Choosing moments to bound the energy of a ring of 9 sites with bonds to first and second neighbours in the Hubbard model

The nine sites have one orbital each, and the 18 bonds are 1–2–…–9, 1–3, 1–8, 1–9, 2–4, 2–9, 3–5, 4–6, 5–7, 6–8 and 7–9. The Hamiltonian is H = −t Σ hᵢⱼ + U Σ nᵢ↑nᵢ↓, where hᵢⱼ = Σσ (c†ᵢσ cⱼσ + h.c.) hops along a bond. Here t = 1 and U = 12, so energies are in units of t.

E₀ is the lowest energy of this finite lattice model with nine electrons. Which of 10 families of constraints raise a lower bound on it most cheaply?

Bounds are rounded outwards (lower ones down, upper ones up), and in the table of candidates, shares between 1.5% and 2% are rounded down. Unless stated otherwise, gaps and percentages come from the printed numbers.

The one-electron levels are −4, −1.879 (twice), 0.347 (twice), 1.532 (twice) and 2 (twice), so nine free electrons leave an open shell, with three in the two orbitals at 0.347, at a total of −14.48. With the interaction, the best determinant found, with Sᶻ = 3/2, gives E₀ ≤ −1.993, and a Lanczos vector of spin 1/2 over 15,876 determinants gives E₀ ≤ −2.667. Their difference, 0.674, serves as the correlation energy.

A ground state chosen with total Sᶻ = ½ makes the matrix ⟨A†B⟩ positive semidefinite for A, B in any list of operators, and has ⟨A†(Σnᵢ − 9)⟩ = ⟨A†(Sᶻ − ½)⟩ = 0, so the least ⟨H⟩ under these conditions is a lower bound. The first list has 1, cᵢσ, nᵢ, nᵢ↑nᵢ↓, cᵢ↑cᵢ↓, the spins Sᵢ and their adjoints. Averaging over the 18 permutations of the sites that preserve H leaves 43 unknown moments, and the bound is −14.476, which up to rounding is no better than dropping the interaction. No state has the optimal moments found. They make site 1 empty, single and double with probabilities p₀ = 0.000, p₁ = 1.000 and p₂ = 0.000, for which Cauchy–Schwarz limits √(⟨h₁₂⟩² + ⟨h₁₃⟩² + ⟨h₁₈⟩² + ⟨h₁₉⟩²) to √(8p₁)(√p₀ + √p₂) = 0.00, yet they have √(0.499² + 1.109² + 1.109² + 0.499²) = 1.72.

At site 1 the equations of motion are
  [c₁↑, H] = −c₂↑ − c₃↑ − c₈↑ − c₉↑ + 12n₁↓c₁↑,
  [n₁↓c₁↑, H] = 12n₁↓c₁↑ − (n₁↓c₂↑ − S⁻₁c₂↓ + c†₂↓c₁↑c₁↓) − (n₁↓c₃↑ − S⁻₁c₃↓ + c†₃↓c₁↑c₁↓) − (n₁↓c₈↑ − S⁻₁c₈↓ + c†₈↓c₁↑c₁↓) − (n₁↓c₉↑ − S⁻₁c₉↓ + c†₉↓c₁↑c₁↓).
They suggest some of these 10 candidates, each taken together with adjoints, spin-rotated images and i ↔ j:
- Hubbard operators: nᵢ↓cᵢ↑ on the 9 sites
- bond hops: c†ᵢσ cⱼσ′ on the 18 bonds
- bond pairs: cᵢσ cⱼσ′ on the 18 bonds
- spin-dressed electrons: Sᶻᵢcⱼ↑ + S⁻ᵢcⱼ↓ on the 18 bonds
- charge-dressed electrons: nᵢcⱼ↑ on the 18 bonds
- assisted hops: Σσ (nᵢ,−σ − ½)c†ᵢσ cⱼσ on the 18 bonds
- spin-dressed Hubbard operators: Sᶻᵢ(nⱼ↓ − ½)cⱼ↑ + S⁻ᵢ(nⱼ↑ − ½)cⱼ↓ on the 18 bonds
- distant spin dressings: Sᶻᵢcₖ↑ + S⁻ᵢcₖ↓ on the 18 pairs i, k two bonds apart
- two-site density matrices: ρ ⪰ 0 on the 18 bonds
- three-site density matrices: ρ ⪰ 0 on the 36 connected triples

Each round tries every candidate left. The table gives the share of the remaining gap that it closes, and in brackets the moments that it adds. Of those that close at least 2% and a third of the round's largest share, the best per added moment is kept. A row ends when its family is kept. We stop after six rounds. Figures for sets whose bounds aren't printed use unrounded values.

candidate | round 1 | round 2 | round 3 | round 4 | round 5 | round 6
Hubbard operators | 82% (16) | 65% (8)
bond hops | 79% (167) | 58% (163) | 5% (163) | 1.6% (140) | 1% (140) | 1% (120)
bond pairs | 67% (86) | 41% (82) | 0.3% (82) | 0% (72) | 0% (72) | 0% (72)
spin-dressed electrons | 0% (121) | 17% (113) | 65% (138)
charge-dressed electrons | 74% (111) | 47% (103) | 8% (125) | 3% (212) | 1% (313) | 1% (387)
assisted hops | 68% (139) | 46% (131) | 3% (129) | 0.1% (123) | 0.1% (111) | 0.1% (103)
spin-dressed Hubbard operators | 0% (132) | 6% (124) | 48% (138) | 34% (216)
distant spin dressings | 0% (123) | 20% (123) | 7% (142) | 36% (246) | 47% (339)
two-site density matrices | 50% (8)
three-site density matrices | 76% (373) | 52% (365) | 17% (357) | 14% (295) | 13% (243) | 4% (222)

round | added | moments | largest block | seconds for the kept set | E₀ ≥ | gap/correlation energy
1 | two-site density matrices | 51 | 14 | 0.07 | −8.536 | 871%
2 | Hubbard operators | 59 | 14 | 0.05 | −4.705 | 302%
3 | spin-dressed electrons | 197 | 28 | 0.2 | −3.379 | 106%
4 | spin-dressed Hubbard operators | 413 | 46 | 0.7 | −3.135 | 69%
5 | distant spin dressings | 752 | 64 | 2.3 | −2.917 | 37%
6 | three-site density matrices | 974 | 64 | 4.5 | −2.907 | 36%

The distant spin dressings work together with the two-site density matrices: they raise the bound by under 0.001 in round 1, but by 1.155 in round 2. Once the Hubbard operators are in, the gain from bond hops falls from 3.428 to 0.094. Leaving one family out of the final set multiplies its gap by 1.00 (two-site density matrices), 7.0 (Hubbard operators), 2.7 (spin-dressed electrons), 1.88 (spin-dressed Hubbard operators), 1.70 (distant spin dressings) and 1.04 (three-site density matrices).

Here are some uncertified moments of the optima found, beside the symmetry-averaged trial state's. Some spin correlations are left out.

moment | round 1 | round 2 | round 6 | trial state
⟨n₁↑n₁↓⟩ | 0.044 | 0.034 | 0.027 | 0.022
⟨h₁₂⟩ | 0.738 | 0.432 | 0.243 | 0.277
⟨h₁₃⟩ | 0.742 | 0.502 | 0.405 | 0.287
⟨S₁·S₂⟩ | – | – | −0.095 | −0.198
⟨S₁·S₃⟩ | – | – | −0.344 | −0.214

The mean occupations per one-electron orbital, each rounded on its own, are:

level | round 1 | round 2 | round 6 | trial state
−4.000 | 2.000 | 1.769 | 1.567 | 1.533
−1.879 | 2.000 | 1.525 | 1.309 | 1.290
0.347 | 1.016 | 1.024 | 1.104 | 0.957
1.532 | 0.483 | 0.615 | 0.667 | 0.759
2.000 | 0.002 | 0.451 | 0.637 | 0.728

With the multipliers checked in interval arithmetic, the families kept give −2.907 ≤ E₀ ≤ −2.667. For other values of U, here is the bracket with the first list and Hubbard operators, and the share of it that one more family closes.

U | −8 | −2 | 1 | 2 | 4 | 8 | 16
E₀ ≤ | −38.679 | −19.399 | −12.374 | −10.510 | −7.448 | −3.960 | −2.045
E₀ ≥ | −40.928 | −20.111 | −12.687 | −11.266 | −9.101 | −6.383 | −3.797
bond hops | 0% | 6% | 17% | 10% | 8% | 7% | 4%
bond pairs | 0% | 0% | 0% | 0% | 0% | 0% | 0%
spin-dressed electrons | 8% | 29% | 68% | 62% | 60% | 60% | 71%
charge-dressed electrons | 27% | 36% | 30% | 22% | 16% | 12% | 9%
assisted hops | 0% | 0% | 0% | 0% | 0% | 1% | 6%
spin-dressed Hubbard operators | 4% | 10% | 11% | 13% | 16% | 24% | 53%
distant spin dressings | 5% | 7% | 18% | 11% | 7% | 6% | 5%
two-site density matrices | 0.1% | 0% | 0% | 0% | 1% | 3% | 5%
three-site density matrices | 25% | 22% | 19% | 18% | 19% | 19% | 22%